Weighted clusters for the spin-1/2 Heisenberg model on the Cairo pentagonal lattice with centred pentagons, J = (1, 1, 1, 1, 1)

Spins 1/2 sit on the infinite Cairo pentagonal lattice with centred pentagons. Its 2D cell has ten sites (A1, A2, B1 to B4, C1 to C4), and B3(0,−1) is B3 shifted by (0,−1) cells. Each cell's 30 bonds form five symmetry classes:
class 1, J₁ = 1: A1–B1, A1–B2, A1–B3(0,−1), A1–B4, A2–B1(1,1), A2–B2(1,0), A2–B3, A2–B4 (making a connected net)
class 2, J₂ = 1: B1–B4(−1,0), B2–B3 (making dimers)
class 3, J₃ = 1: A1–C1, A1–C2, A1–C3, A1–C4, A2–C1, A2–C2(0,1), A2–C3(1,1), A2–C4(1,0) (spokes, making a connected net)
class 4, J₄ = 1: B1–C3, B2–C4, B3–C2(0,1), B4–C1 (spokes, making dimers)
class 5, J₅ = 1: B1–C2(−1,0), B1–C4, B2–C1, B2–C3(0,1), B3–C1, B3–C3(0,1), B4–C2, B4–C4(1,0) (spokes, making squares)
H = Σ J Sᵢ·Sⱼ counts each bond once, with ħ = 1. Bound the ground-state energy per site, e.

Bounds are rounded outwards (lower ones down, upper ones up), and a tiny safety margin can shift even round values. Gaps and percentages come from the printed numbers.

Let c₁, c₂, c₃, c₄, c₅ be the means of ⟨S·S⟩ over each class. Then e = 0.8 c₁ + 0.2 c₂ + 0.8 c₃ + 0.4 c₄ + 0.8 c₅. Adding angular momenta shows c₁ + c₃ + c₅ ≥ −3/4 on a triangle (A1, B2, C1), c₂ + 2c₅ ≥ −3/4 on a triangle (B1, C4, B4(−1,0)) and c₁ + c₃ + c₄ ≥ −3/4 on a triangle (A1, B1, C3). Multiplying by 0.4, 0.2 and 0.4 and summing gives e ≥ −0.7500.

Any state bounds e from above. These repeat a unit along the given cell vectors, perhaps with commuting or disjoint gates on top, so that interval arithmetic can evaluate them on the infinite lattice.
optimized unit | repeated by | e ≤
20 unentangled spins | (1,1) (1,−1) | −0.3352
20 spins with 60 commuting gates exp(−iθSᶻSᶻ), one a bond, in local axes | (1,1) (1,−1) | −0.4643
one 16-site and one 4-site cluster | (1,1) (1,−1) | −0.4740
one 15-site and one 5-site cluster joined by four 4-site gates | (1,0) (0,2) | −0.4930

For Anderson's cluster bound, spread one cell's total couplings, 8 for c₁, 2 for c₂, 8 for c₃, 4 for c₄ and 8 for c₅, over the matching terms in a cluster, to make an operator W. Averaged over its symmetry copies, ⟨W⟩ = 10e in the ground state, so e ≥ λ/10 for its lowest eigenvalue λ. The weights can be tuned, and other terms added with weights that cancel over equivalent places, since neither changes that average. These are six of 47 clusters tried with tuned weights, each the best trade-off of bound and simplicity in its size range, except V, picked as a weaker contrast:
I, a triangle with four of its ten neighbours: A1, B1, C3, B3(0,−1), B2(0,−1), A2(−1,−1), C4
II, B1 with its six neighbours and two further sites: B1, B4(−1,0), C3, C4, C2(−1,0), A1, A2(−1,−1), B2(0,−1), B3(0,−1)
III, a class-5 bond with its seven neighbours and two further sites: B1, C2(−1,0), B4(−1,0), A2(−1,−1), B3(−1,−1), A1(−1,0), C4, C3, A1, B2(0,−1), B3(0,−1)
IV, B1 with its six neighbours and six further sites: B1, B4(−1,0), C3, C4, C2(−1,0), A1, A2(−1,−1), B2, B3(−1,−1), A1(−1,0), A2(−1,0), B2(0,−1), B3(0,−1)
V, A1 with its eight neighbours and four further sites: A1, C1, C2, C3, C4, B1, B2, B4, B3(0,−1), B3, B1(1,0), B2(0,−1), B4(−1,0)
VI, a class-2 bond with its eight neighbours and six further sites: B1, B4(−1,0), C4, C2(−1,0), C3, C1(−1,0), B2, B3(−1,−1), A1, A1(−1,0), A2(−1,0), A2(−1,−1), B2(−1,0), B2(0,−1), B3(−1,0), B3(0,−1)

The table has certified lower bounds on e, with the number of free weights in brackets. The gap is from a row's best bound to the best trial state's energy, relative to that energy's magnitude, 0.4930.
cluster | sites | bonds by class | equal weights | tuned weights | added pair terms | added four-site terms | gap | seconds
I | 7 | 4+1+3+1+3 | −0.7951 | −0.6593 (7) | −0.6591 (9) | −0.6578 (29) | 33% | 0.1
II | 9 | 4+2+4+1+6 | −0.8221 | −0.6243 (5) | −0.6221 (6) | −0.6195 (9) | 26% | 0.2
III | 11 | 7+2+5+2+6 | −0.7096 | −0.6091 (17) | −0.6059 (31) | not run | 23% | 0.6
IV | 13 | 10+2+6+3+6 | −0.6677 | −0.6001 (10) | −0.5988 (18) | not run | 21% | 2
V | 13 | 4+4+4+4+8 | −0.6599 | −0.6179 (1) | −0.6072 (3) | not run | 23% | 1
VI | 16 | 12+3+8+4+8 | −0.6556 | −0.5922 (6) | −0.5919 (9) | not run | 20% | 16
On VI, tuned weights close 39% of the gap from −0.6556 and added pair terms 0.18%. The 11 sites of III beat the 13 of V by 0.0013.

Number the sites of VI from 1 to 16. Each row's terms share its weight evenly.
for | terms | equal weight | mean in a ground state of that W | tuned weight
c₁ | 1–9, 1–12, 2–10, 2–11 | 8/3 | 0.069 | 4.771
c₁ | 7–9, 7–11, 8–10, 8–12 | 8/3 | −0.429 | 1.658
c₁ | 9–16, 10–13, 11–15, 12–14 | 8/3 | −0.171 | 1.571
c₂ | 1–2 | 2/3 | 0.169 | 1.695
c₂ | 13–15, 14–16 | 4/3 | −0.650 | 0.305
c₃ | 3–9, 3–11, 4–10, 4–12 | 4 | −0.218 | 4.335
c₃ | 5–9, 5–12, 6–10, 6–11 | 4 | −0.308 | 3.665
c₄ | 1–5, 2–6 | 2 | −0.357 | 2.38
c₄ | 3–7, 4–8 | 2 | 0.060 | 1.62
c₅ | 1–3, 1–4, 2–3, 2–4 | 4 | −0.384 | 5.753
c₅ | 5–14, 5–16, 6–13, 6–15 | 4 | −0.038 | 2.247
Equal weights let c₁ be −0.429 on 7–9 but 0.069 on the equivalent 1–9. Tuning gives these two terms the weights 0.41 and 1.2, and both means become −0.163 in a mixture of the tuned W's lowest states. For total Sᶻ = 0, 1, 2, 3, 4, W's lowest levels are −5.9217, −5.9215, −5.8358, −5.6426, −4.6276, and no other sector goes below the least of them. With these rounded weights, interval Cholesky factorization proves W ≥ −5.9218, so e ≥ −0.5922.

That optimum still tells apart operators that the lattice makes equivalent. Added terms equalize the set below, the best of up to four tried, using one of the three further free weights.
added terms | mean beforehand | weight
S·S on 9–11, 10–12 | 0.089 | −0.204
S·S on 9–12, 10–11 | 0.117 | 0.204
The eleven earlier weights are now 4.929, 1.55, 1.521, 1.7, 0.3, 4.206, 3.794, 2.454, 1.546, 5.747, 2.253. With this rounding, W ≥ −5.9189, so e ≥ −0.5919, a gain of 0.0003.

So −0.5919 ≤ e ≤ −0.4930, which is 0.1578 to 0.2567 below the unentangled state's −0.3352. Diagonalizing 20 sites with periods (1,1) (1,−1) gives an uncertified −0.5397.
uncertified mean | optimum of cluster VI | best trial state | difference × coefficient in e
c₁ | −0.1617 | −0.0812 | 0.0644
c₂ | −0.2414 | −0.1193 | 0.0244
c₃ | −0.2630 | −0.1923 | 0.0566
c₄ | −0.1743 | −0.2164 | −0.0168
c₅ | −0.1676 | −0.2049 | −0.0298
The last column adds up to 0.0988, which differs from cluster VI's gap of 0.0989 owing to rounding.

Retuning cluster IV, without added terms, at other values of J₃ gives these bounds, beside some of its uncertified means:
J₃ | e ≥ | c₃
0.25 | −0.6087 | 0.23
0.5 | −0.5680 | 0.17
0.75 | −0.5636 | −0.10
1.25 | −0.6674 | −0.38
1.5 | −0.7461 | −0.41
2 | −0.9142 | −0.43
Used as a trial state at another J₃, the original ground state has energy e + (0.8 c₃)(J₃ − 1), which can't be below that row's bound. Since e ≤ −0.4930, J₃ = 2 gives c₃ ≥ (−0.9142 + 0.4930)/0.8 ≥ −0.527 and J₃ = 0.5 gives c₃ ≤ (−0.5680 + 0.4930)/(−0.4) ≤ 0.188.